Bounds on the magnetization of the ionic Hubbard model on a chain with triangles, pentagons and four sites per cell at n = 1

Spin-½ electrons move on an infinite one-dimensional lattice with sites A, B, C and D in each cell. Each cell's bonds, with the far end's cell offset in brackets, are of four types:
  α: A–B, A–D, A–B(1), A–D(1)
  β: B–C, C–D
  γ: B–D
  δ: C–C(1)
Each site has four bonds.

  H = −Σ_bonds t T_ij + Σ_sites [U d_i + ε n_i],

with T_ij = Σ_σ (c†_iσ c_jσ + h.c.), n_i = n_i↑ + n_i↓ and d_i = n_i↑ n_i↓. Here t = 1 and U = 4; ε = −1 on A; ε = 1 on B, C and D. There is n = 1 electron per site. Let m be twice the total Sᶻ per site, and e(m) the lowest energy per site at that m. How large can m be in a ground state, with and without a field term −b m?

Bounds are rounded outwards (lower ones down, upper ones up), the lines' intercepts down and trial values Φ up; a tiny safety margin can shift even round values. Percentages come from the printed numbers, and the percentage of saturation is rounded up.

Lower bounds come from Anderson's argument. In a symmetry-averaged state equivalent terms have equal means, so one cell of H − μ Σ n_i − 2bSᶻ has the same mean as any cluster operator h with the same total coefficient for each type of term. That mean is at least the lowest level of h over all particle numbers, or the sum of these if several clusters share h. The equivalent sites are B ~ D. The coefficients are optimized on the sites A0 B0 C0 D0 (I) and B0 C0 D0 C1 (II), and then on A0 B0 C0 D0 A1 B1 C1 D1, there with T_ij and S_i·S_j allowed on further pairs (S_i the spin at i), in 13 s a point. Sites are named by position, so B1 is site B of cell 1. Upper bounds are from matrix-product states of bond dimension up to 56. The gap between the two is given relative to the energy 0.897 that the lowest trial state gains over uncorrelated sites, filled at random so as to minimize just the on-site terms. These have energy 0.500.

At m = 1/4, with sites numbered from 1 as listed, the coefficients on four sites, at μ = 2.76 and b = 0.19, round to
  h on I = −4(T_12 + T_14)/2 − 1.34(T_23 + T_34)/2 − 1.01 T_24 + 4 d_1 + 8(d_2 + d_4)/2 − 0.07 d_3 − 3.76 n_1 − 3.53(n_2 + n_4)/2 + 0.19 n_3 − 0.38 Sᶻ_1 − 0.75(Sᶻ_2 + Sᶻ_4)/2 + 0.06 Sᶻ_3.
  h on II = −0.66(T_12 + T_23)/2 + 0.01 T_13 − T_24 + 2.87 d_2 + 1.2 d_4 + 0.01(n_1 + n_3)/2 − 1.39 n_2 − 0.56 n_4 − 0.01(Sᶻ_1 + Sᶻ_3)/2 − 0.34 Sᶻ_2 − 0.1 Sᶻ_4.
With 0, 1, 2, … electrons the lowest levels are about 0.00, −6.38, −11.13, −11.333, −11.335, −11.330, −9.63, −6.20, −2.27 on I; 0.00, −2.26, −3.347, −3.354, −3.357, −3.356, −3.320, −2.16, 0.19 on II. The proved minima give e ≥ [−11.3354 − 3.3566 + 2.76 × 4 + 0.19]/4 ≥ −0.866. A separate certificate, not shown, has less rounded coefficients, and its own minima over all particle numbers give −0.864.

At m = 5/6, the coefficients on four sites, at μ = 1.86 and b = 2.32, round to
  h on I = −4(T_12 + T_14)/2 − 0.7(T_23 + T_34)/2 − 0.94 T_24 + 4 d_1 + 6.37(d_2 + d_4)/2 − 0.46 d_3 − 2.86 n_1 − 1.08(n_2 + n_4)/2 + 0.26 n_3 − 4.64 Sᶻ_1 − 7.49(Sᶻ_2 + Sᶻ_4)/2 − 0.78 Sᶻ_3.
  h on II = −1.3(T_12 + T_23)/2 − 0.06 T_13 − T_24 + 1.63(d_1 + d_3)/2 + 3.28 d_2 + 1.18 d_4 − 0.64(n_1 + n_3)/2 − 0.87 n_2 − 0.25 n_4 − 1.79(Sᶻ_1 + Sᶻ_3)/2 − 2.6 Sᶻ_2 − 1.26 Sᶻ_4.
The levels are about 0.00, −7.25, −8.92, −10.140, −10.137, −10.138, −9.28, −3.82, 2.55 on I; 0.00, −3.02, −3.87, −4.581, −4.585, −4.08, −3.08, −1.75, 2.57 on II. The proved minima give e ≥ [−10.1401 − 4.5851 + 1.86 × 4 + 2.32 × 10/3]/4 ≥ 0.112. A separate certificate with less rounded coefficients gives 0.113.

The table's other lower bounds, including all those on 8 sites, come from separate certificates that are not shown. Unless stated otherwise, what follows uses the better lower bound in each row. Full polarization is m = 1. Each certificate holds at every m, as a line of slope b below e(m).
m | lower bound, 4 sites | lower bound, 8 sites | upper bound | gap | the better bound's line
0 | −0.868 | −0.577 | −0.397 | 20% | −0.577
1/4 | −0.864 | −0.509 | −0.327 | 20% | −0.625 + 0.461m
1/2 | −0.655 | −0.311 | −0.187 | 14% | −0.882 + 1.141m
2/3 | −0.274 | −0.100 | −0.006 | 10% | −0.963 + 1.294m
3/4 | −0.081 | 0.009 | 0.103 | 10% | −1.461 + 1.96m
5/6 | 0.113 | 0.172 | 0.225 | 5.9% | −1.464 + 1.963m
The fully polarized state is a single product state, with e(1) = 0.5 exactly.

Without a field, no line may lie above a trial energy at the ground state's m. Here the state with m = 0 reaches −0.397, so m ≤ (−0.397 + 0.882)/1.141 ≤ 0.43. That is 43% of saturation at most. By convexity and spin reversal e(0) is the minimum, so full polarization costs at least 0.500 + 0.397 = 0.897 and at most 0.500 + 0.577 = 1.077 per site. To beat the state with m = 5/6, saturation needs b ≥ (0.500 − 0.225)/(1/6) ≥ 1.650.

In a field, m minimizes e − bm. A line a + sm and a trial value Φ of e − bm then require a + (s − b)m ≤ Φ.
  At b = 0.4 the state with m = 1/4 reaches −0.427, so m ≤ (−0.427 + 0.963)/(1.294 − 0.4) ≤ 0.60.
  At b = 0.8 the state with m = 1/2 reaches −0.587, so m ≥ (−0.587 + 0.577)/(0 − 0.8) ≥ 0.01 and m ≤ (−0.587 + 1.461)/(1.96 − 0.8) ≤ 0.76.
  At b = 1.2 the state with m = 2/3 reaches −0.806, so m ≥ (−0.806 + 0.625)/(0.461 − 1.2) ≥ 0.24 and m ≤ (−0.806 + 1.461)/(1.96 − 1.2) ≤ 0.87.
  At b = 1.6 the state with m = 5/6 reaches −1.108, so m ≥ (−1.108 + 0.882)/(1.141 − 1.6) ≥ 0.49 and m ≤ (−1.108 + 1.461)/(1.96 − 1.6) ≤ 0.99.

Convexity also brackets the field that holds a given m between chords (lower limits under 0.01 are left out):
  m = 1/4: b ≤ (−0.006 + 0.509)/(5/12) ≤ 1.21
  m = 1/2: b ≥ (−0.311 + 0.397)/0.5 ≥ 0.17 and b ≤ (0.225 + 0.311)/(1/3) ≤ 1.61
  m = 2/3: b ≥ (−0.100 + 0.327)/(5/12) ≥ 0.54 and b ≤ (0.500 + 0.100)/(1/3) ≤ 1.80
  m = 3/4: b ≥ (0.009 + 0.187)/0.25 ≥ 0.78 and b ≤ (0.500 − 0.009)/0.25 ≤ 1.97
  m = 5/6: b ≥ (0.172 + 0.187)/(1/3) ≥ 1.07 and b ≤ (0.500 − 0.172)/(1/6) ≤ 1.97